Ground-state bootstrap of a pair of quartic oscillators

On the whole of ℝ², with ħ = 1, H = 0.5p_x² + 0.125p_y² + V and
  V = (x² + y²) + 0.5(x⁴ + y⁴) + 2(x − y)².
Bound the ground energy E₀ on both sides.

Bounds, including derived ones, are rounded outwards (lower ones down, upper ones up). Widths, growth factors and percentages come from the printed numbers, and keep two significant digits.

Expanded, V = 0.5x⁴ + 0.5y⁴ + 3x² − 4xy + 3y². The ground state is invariant under (x, y) → (−x, −y). The partial derivatives of V are
  V_x = 2x³ + 6x − 4y
  V_y = 2y³ − 4x + 6y
Stationarity, ⟨[H, O]⟩ = 0, gives
  O = xp_x: ⟨p_x²⟩ = 2⟨x⁴⟩ + 6⟨x²⟩ − 4⟨xy⟩
  O = yp_y: ⟨p_y²⟩ = 8⟨y⁴⟩ − 16⟨xy⟩ + 24⟨y²⟩
  O = 0.25xp_y − yp_x: −2⟨x³y⟩ + 0.5⟨xy³⟩ − ⟨x²⟩ − 4.5⟨xy⟩ + 4⟨y²⟩ = 0
So E₀ = ⟨ε⟩, with ε = 1.5x⁴ + 1.5y⁴ + 6x² − 8xy + 6y².

Every state has ⟨O†O⟩ ≥ 0, and the ground state also has ⟨O†[H, O]⟩ ≥ 0, as O cannot lower its energy. For O = ∂_x + W, with a polynomial W, these are ⟨P⟩ ≥ 0 and ⟨N⟩ ≥ 0, where
  P = xV_x + W² − W_x, N = ½V_xx − 2WV_x + 0.5W_x² + 0.125W_y², and likewise in the other variables, with their own ⟨p²⟩ from above as the first term of P.

From below:
  O = ∂_x + 2.5x − 1.1y: P₁ = 2x⁴ + 12.25x² − 9.5xy + 1.21y² − 2.5
  O = ∂_y − 1.1x + 4.5y: P₂ = 8y⁴ + 1.21x² − 25.9xy + 44.25y² − 4.5
  ε − 0.5P₁ − 0.125P₂ = 0.5x⁴ + 0.5y⁴ − 0.27625x² − 0.0125xy − 0.13625y² + 1.8125
This equals 1.76 + vᵀGv, where the positive pivots of G's Gaussian elimination show that it is a sum of squares:
  v = (y², xy, x², 1), G = [0.5, 0, −0.02, −0.068125; 0, 0.04, 0, −0.00625; −0.02, 0, 0.5, −0.138125; −0.068125, −0.00625, −0.138125, 0.0525], pivots ≈ 0.50, 0.040, 0.50, 0.0025
Hence E₀ ≥ 1.76.

Give weight 1 to x and y and weight 2 to each momentum. Both conditions, for all O up to a total weight, and stationarity, for products of two such O, form a semidefinite program in the moments. Its least and greatest ⟨H⟩ bound E₀, and its duals are checked exactly. The width between the bounds is relative to the zero-point energy, E₀ − min V ≈ 1.83.

constraints | free moments | lower | upper | width | seconds
⟨V⟩ with position moments only | 8 | 0 | none | — | 0.02
weight 2, without ⟨O†[H, O]⟩ ≥ 0 | 7 | 1.765 | none | — | 0.02
weight 2 (8 operators) | 7 | 1.765 | 1.897 | 0.072 | 0.04
weight 3 (16 operators) | 15 | 1.825734 | 1.8276 | 0.0010 | 0.07
weight 4 (30 operators) | 24 | 1.82580525 | 1.8258073 | 1.1×10⁻⁶ | 0.2
weight 5 (50 operators) | 39 | 1.82580536 | 1.82580537 | 5.5×10⁻⁹ | 0.6

Trial states give E₀ ≤ 1.909 (Hartree product) and E₀ ≤ 1.82580537 (44 oscillator states a variable). The bootstrap's upper bound passes the first at weight 2.

With constraints left out at weight 3, each bound's distance from the opposite end of the best interval, [1.82580536, 1.82580537], grows by the factor in brackets:

restriction | lower | upper
momenta appear in no product | 1.82531 (×6.9) | 1.853 (×15)
⟨O†O⟩ only without momenta | 1.15 (×9500) | 1.861 (×20)
⟨O†O⟩ only to weight 2 | 1.777 (×680) | 1.897 (×40)
no O of weight 3 acts on x | 1.780 (×640) | 1.868 (×24)
no O of weight 3 acts on y | 1.811 (×210) | 1.846 (×11)

The same constraints bound other means. The further columns are uncertified.

mean of | certified at weight 3 | a loose optimum at weight 2, without ⟨O†[H, O]⟩ ≥ 0 | Hartree product state
x² | [0.20754, 0.20855] | 0.2270 | 0.19
y² | [0.11578, 0.11625] | 0.13 | 0.097
xy | [0.04586, 0.04643] | 0.056 | 0 within 10⁻⁴
x⁴ | [0.1260, 0.1293] | 0.05151 | 0.10
p_x² | [1.3177, 1.3203] | 1.24 | 1.33

The loose optimum has ⟨x⁴⟩/⟨x²⟩² = 1.00, as if |x| took a single value, while the true ratio is in [2.89, 3.01]. A Gaussian with variances 0.19 and 0.097 gives E₀ ≤ 1.9094, above the best upper bound by 4.6% of the zero-point energy. The harmonic approximation min V + ½Σω, with min V ≈ 0 and ω ≈ 0.860, 2.600, gives 1.73, which is provably too low.